A Delsarte–Yudin test of the roots of E₇ as a ground state of 1/r³ on S⁶

N = 126 classical particles lie on the unit sphere in ℝ⁷, and r is the chord between two. The energy E sums 1/r³ over all 7875 pairs, and E₀ is its minimum. The candidate is the roots of E₇, normalized.

Bounds are rounded outwards (lower ones down, upper ones up). Unlike other decimals, differences from a bound (also as percentages) use its printed value, and shares of the slack are rounded so that they add up.

The Coxeter number is 18, so there are 7 × 18 roots. Each has its negative, 2 × 18 − 4 = 32 roots at 60°, as many at 120°, and the rest at 90°.

With t = x·y = 1 − r²/2, a pair has f(t) = 1/(2 − 2t)^(3/2). The zonal polynomials of S⁶ are P₁ = t, P₂ = (7t² − 1)/6, P₃ = (3t³ − t)/2, P₄ = (33t⁴ − 18t² + 1)/16, P₅ = (143t⁵ − 110t³ + 15t)/48, P₆ = (143t⁶ − 143t⁴ + 33t² − 1)/32, P₇ = (221t⁷ − 273t⁵ + 91t³ − 7t)/32, … Decimals are calculated from unrounded values, and then rounded.
t | partners n | f | P₂ | P₃ | P₄ | P₅
−1 | 1 | 0.125 | 1 | −1 | 1 | −1
−1/2 | 32 | 0.19245 | 1/8 | 1/16 | −23/256 | 19/512
0 | 60 | 0.353553 | −1/6 | 0 | 1/16 | 0
1/2 | 32 | 1 | 1/8 | −1/16 | −23/256 | −19/512
So E/N = ½ Σ n f = 29.7483. The candidate's structure factors S_k = 1 + Σ n P_k are S₁ = 0, S₂ = 0, S₃ = 0, S₄ = 0, S₅ = 0, S₆ = 39/32, S₇ = 0, so it's a 5-design. Any configuration's S_k are sums of squares, and for h = Σ c_k P_k,
2E/N = 126c₀ − h(1) + Σ n (f − h) + Σ_(k≥1) c_k S_k.
A bound needs h ≤ f and c₁, c₂, … ≥ 0.

Interpolating f at its own −1, −1/2, −1/2, 0, 0, 1/2, 1/2 gives Newton coefficients 0.125, 0.1349, 0.1151, 0.144413, 0.169055, 0.417571, 0.970875, and h = 0.519413 + 1.02772 P₁ + 1.35766 P₂ + 1.3879 P₃ + 1.07529 P₄ + 0.628996 P₅ + 0.217259 P₆. It proves E₀/N ≥ 29.615, and misses the candidate by (c₆S₆)/2 ≈ 0.13.

In an ideal 6-design, the 125 partners would have Σt = −1, Σt² = 17, Σt³ = −1, Σt⁴ = 5, Σt⁵ = −1, Σt⁶ = 19/11. Radau quadrature puts them at −1 and the roots of 55t³ + 9t² − 15t − 1, that is at −1, −0.5799, −0.0651, 0.4814, with weights 0.38, 23.76, 64.78, 36.08. Let h touch f nearby. The divided differences of f at −1, −7/12, −7/12, −1/15, −1/15, 7/15, 7/15 start, order by order, with 0.125, 0.1259, 0.101324, 0.118659, 0.129938, 0.300268, 0.653802.
Newton's products expand as
t + 1 = 1 + P₁
(t + 1)(t + 7/12) = 61/84 + (19/12) P₁ + (6/7) P₂
(t + 1)(t + 7/12)² = 655/1008 + (265/144) P₁ + (13/7) P₂ + (2/3) P₃
(t + 1)(t + 7/12)²(t + 1/15) = 463/1512 + (32/27) P₁ + (17399/9240) P₂ + (67/45) P₃ + (16/33) P₄
(t + 1)(t + 7/12)²(t + 1/15)² = 4303/22680 + (28643/35640) P₁ + (23831/15400) P₂ + (120253/70200) P₃ + (184/165) P₄ + (48/143) P₅
(t + 1)(t + 7/12)²(t + 1/15)²(t − 7/15) = 49157/1871100 + (3853/24300) P₁ + 0.433897 P₂ + (393457/526500) P₃ + (6217/7425) P₄ + (8/13) P₅ + (32/143) P₆
So h = 0.51552 + 1.00368 P₁ + 1.30023 P₂ + 1.27552 P₃ + 0.945277 P₄ + 0.503129 P₅ + 0.146305 P₆. The slack f − h = (t + 1)(t + 7/12)²(t + 1/15)²(t − 7/15)² f⁽⁷⁾(ξ)/5040 is nonnegative, like every derivative of f. Hence E₀/N ≥ (126c₀ − h(1))/2 ≈ (126 × 0.51552 − 5.68966)/2, and
29.632 ≤ E₀/N ≤ 29.749.

These bounds differ by 0.117, which is 2.0% of the 5.97 saved over random positions. Of the slack, 3.8% comes from t = −1/2, 6.0% from t = 0, 12.9% from t = 1/2 and 77.3% from S₆. The candidate is not a ground state: numerical descent reaches a verified E/N ≤ 29.735, which is below the candidate's E/N by 0.0133, or 11% of the gap. So 29.632 ≤ E₀/N ≤ 29.735.

Lower degrees give 21.8 (degree 1, contacts at −0.008), 24.8 (degree 2, contacts at −1, 0.129), 28.1 (degree 3, contacts at −0.395, 0.344), 29.00 (degree 4, contacts at −1, −0.271, 0.41) and 29.59 (degree 5, contacts at −0.619, −0.087, 0.476).